Bounds from closed walks for the mass-imbalanced Hubbard model on the rectangular lattice at n = 1

Spin-½ electrons move on an infinite two-dimensional lattice. The bond vectors, in the lattice basis, are of two types:
  α (chains): (1,0), with t↑ = 1, t↓ = 0.2
  β (between chains): (0,1), with t↑ = 0.8, t↓ = 0.16
Each site has four bonds.

  H = Σ_bonds [−t↑ T↑_ij − t↓ T↓_ij] + Σ_sites U d_i,

with T↑_ij = c†_i↑ c_j↑ + h.c., T↓_ij = c†_i↓ c_j↓ + h.c., n_i = n_i↑ + n_i↓ and d_i = n_i↑ n_i↓. Here U = 2. There is n = 1 electron per site, with any magnetization, and e is the ground-state energy per site. What do closed walks prove about e and ⟨d⟩?

Bounds are rounded outwards (lower ones down, upper ones up). Gaps come from the printed bounds, as does the percentage after “at least”, which is rounded down.

The Langer–Mattis bound. The lattice is bipartite, so averaging over particle–hole conjugation makes every ⟨n_iσ⟩ = ½. Then b_iσ = (2n_i,−σ − 1)c_iσ has {b, b†} = 1 and ⟨{c, b†}⟩ = 0, so c and b obey Pauli's principle as two orbitals would. Since d = (c†b + b†c)/4 + n_σ/2, H is quadratic in them apart from U/4 per site, and a level ε of the spin-up hopping matrix gives the block [[ε, 5/12], [5/12, 0]] for spin up and 0.2 times that for spin down, with U shared in the ratio of the hoppings. Filling the negative levels gives
  e ≥ 0.5 − avg √(0.36ε² + 0.25),
where avg is the mean over that matrix's spectrum. The Fermi sea of the mean hopping in a staggered magnetic field ±Δ has ⟨d_i⟩ = ¼ − m_i², m_i being its staggered shift of ⟨n_i↑⟩. With |U|m² ≥ 2Δm − Δ²/|U|,
  e ≤ 0.5 + Δ²/2 − avg √(0.36ε² + Δ²).

The band is ε = −2 cos k₁ − 1.6 cos k₂. Let w count the walks of j steps to each site, weighted by the product of their t. Then Σw², averaged over the start, is M_2j = avg ε^2j.
  From the origin, by j:
    1: 1 on (−1,0), (1,0); 0.8 on (0,−1), (0,1). Σw² = 3.28.
    2: 3.28 on (0,0); 1.6 on (−1,−1), (−1,1), (1,−1), (1,1); 1 on (−2,0), (2,0); 0.64 on (0,−2), (0,2). Σw² = 23.8176.
    3: 6.84 on (−1,0), (1,0); 6.336 on (0,−1), (0,1); 2.4 on (−2,−1), (−2,1), (2,−1), (2,1); 1.92 on (−1,−2), (−1,2), (1,−2), (1,2); 1 on (−3,0), (3,0); 0.512 on (0,−3), (0,3). Σw² = 214.17088.
    4: 23.8176 on (0,0); 15.744 on 4 sites; 11.68 on (−2,0), (2,0); 9.3184 on (0,−2), (0,2); 3.84 on 4 sites; 3.2 on 4 sites; 2.048 on 4 sites; 1 on (−4,0), (4,0); 0.4096 on (0,−4), (0,4). Σw² ≈ 2124.3.
    5: 60.688 on (−1,0), (1,0); 57.9968 on (0,−1), (0,1); 31.36 on 4 sites; 27.392 on 4 sites; 17.8 on (−3,0), (3,0); 11.8784 on (0,−3), (0,3); 6.4 on 4 sites; 5.12 on 4 sites; 4 on 4 sites; 2.048 on 4 sites; 1 on (−5,0), (5,0); 0.32768 on (0,−5), (0,5). Σw² ≈ 22296.
Carried on to j = 6, this gives M_2 = 3.28, M_4 = 23.8176, M_6 = 214.17088, M_8 ≈ 2124.3, M_10 ≈ 22296 and M_12 ≈ 242770. Numbers marked ≈ are rounded from exact fractions, which the later steps use.

In x = ε², the square root has negative even derivatives and positive odd ones. So Gauss's quadrature overestimates its mean, and Radau's, with an extra node at x = 0, underestimates it.
  One Gauss node, at M_2: e ≥ 0.5 − √(0.36 × 3.28 + 0.25) ≥ −0.6962.
  One Radau node, at M_4/M_2 = 7443/1025 with weight M_2²/M_4 = 3362/7443, and Δ = 0.7: 0.5 + 0.245 − (4081/7443) × 0.7 − (3362/7443)√(0.36 × 7443/1025 + 0.49) gives e ≤ −0.4346.
More nodes are zeros of the orthogonal polynomials P_(j+1) = εP_j − a_j P_(j−1), with a_j = 3.28, 4081/1025, ≈3.1564, ≈3.3895, ≈3.2430, ≈3.2598. An equation with ≈ has rounded coefficients, and the nodes solve the exact one. Each sum is of weight × square root, and its bound is certified from unrounded values.
  Gauss, to M_6: x² − 10.418x + 10.353 ≈ 0 at 1.11260 and 9.30528; 0.73545 × 0.80656 + 0.26455 × 1.89734 ≈ 1.09513, so e ≥ −0.5952.
  Radau, to M_8, Δ = 0.67: x² − 13.807x + 34.966 ≈ 0 at 3.34066 and 10.46671; 0.38595 × 0.67000 + 0.44163 × 1.28512 + 0.17242 × 2.05351 ≈ 1.18020, so e ≤ −0.4557.
  Gauss, to M_10: x³ − 17.05x² + 68.751x − 33.575 ≈ 0 at 0.56486, 5.32655 and 11.15894; 0.57852 × 0.67331 + 0.30006 × 1.47226 + 0.12142 × 2.06572 ≈ 1.08211, so e ≥ −0.5822.
  Radau, to M_12, Δ = 0.66: x³ − 20.31x² + 113.76x − 147.56 ≈ 0 at 1.85574, 6.85490 and 11.59954; 0.29813 × 0.66000 + 0.39201 × 1.05056 + 0.21955 × 1.70393 + 0.09031 × 2.14743 ≈ 1.17663, so e ≤ −0.4588.
Walks of 16 steps give −0.5795 ≤ e ≤ −0.4594, and of 24 steps give −0.5786 ≤ e ≤ −0.4595, and of 32 steps give −0.5785 ≤ e ≤ −0.4595, in <0.1 s. By Radau's rule the lower formula is at most −0.5784.

Anderson's bound instead spreads one cell of H − μN over equivalent terms of an operator h on the sites 01 02 10 11 12 21, numbered from 1, and takes its lowest level over all particle numbers. Sites are named by position, so 10 is the site at (1,0). The best weights, at μ = 1, round to
  h = −0.1 T↓_14 − 0.02 T↓_25 − 0.08 T↓_46 − 0.02 T↓_12 − 0.06 T↓_34 − 0.08 T↓_45 − 0.5 T↑_14 − 0.03 T↑_25 − 0.47 T↑_46 − 0.03 T↑_12 − 0.37 T↑_34 − 0.4 T↑_45 + 0.08 d_1 + 0.08 d_2 − 0.01 d_3 + 1.81 d_4 + 0.04 d_6 − 0.04 n_1 − 0.04 n_2 − 0.9 n_4 − 0.02 n_6.
With 0, 1, 2, … electrons the lowest levels are about 0.00, −1.44, −1.60, −1.659, −1.684, −1.692, −1.696, −1.700, −1.692, −1.668, −1.61, −1.45, 0.00. The proved minimum gives e ≥ −1.6997 + 1 = −0.6997. A separate certificate, not shown, has less rounded coefficients, and its own minimum over all particle numbers gives −0.6951.
Below, U varies, and the best bounds' gap is relative to |upper bound|. Where it is lower, the upper bound is from a state with the down spins frozen on one sublattice.
U | Langer–Mattis | cluster | upper bound | gap
0.5 | −0.7878 | −0.9689 | −0.7619 | 3.4%
1 | −0.7038 | −0.8651 | −0.6447 | 9.2%
2 | −0.5785 | −0.6951 | −0.4595 | 26%
4 | −0.4189 | −0.4632 | −0.3124 | 34%
8 | −0.2599 | −0.2490 | −0.1865 | 34%
The cluster is better at U = 8. At large U the two formulas tend to −2.3616/|U| and −1.1808/|U|.

At U = 2, a Hartree–Fock state in a doubled cell (local spins up to 0.37, hardly any net spin, densities that differ by up to 0.29 on equivalent sites) improves the upper bound to −0.4953, so at least 30% of the gap between the two 32-step bounds lies on the upper side. Thus −0.5785 ≤ e ≤ −0.4953. The lower bound comes from walks of 32 steps, by a separate certificate that is not shown. Since e is concave in U with slope ⟨d⟩, the chord to U = 8 gives ⟨d⟩ ≥ (−0.2490 + 0.4953)/6 ≥ 0.041, and that to U = 0.5 gives ⟨d⟩ ≤ (−0.4953 + 0.7878)/1.5 ≤ 0.195. Uncertified, the lower formula's slope is 0.105, and the best trial state has 0.120.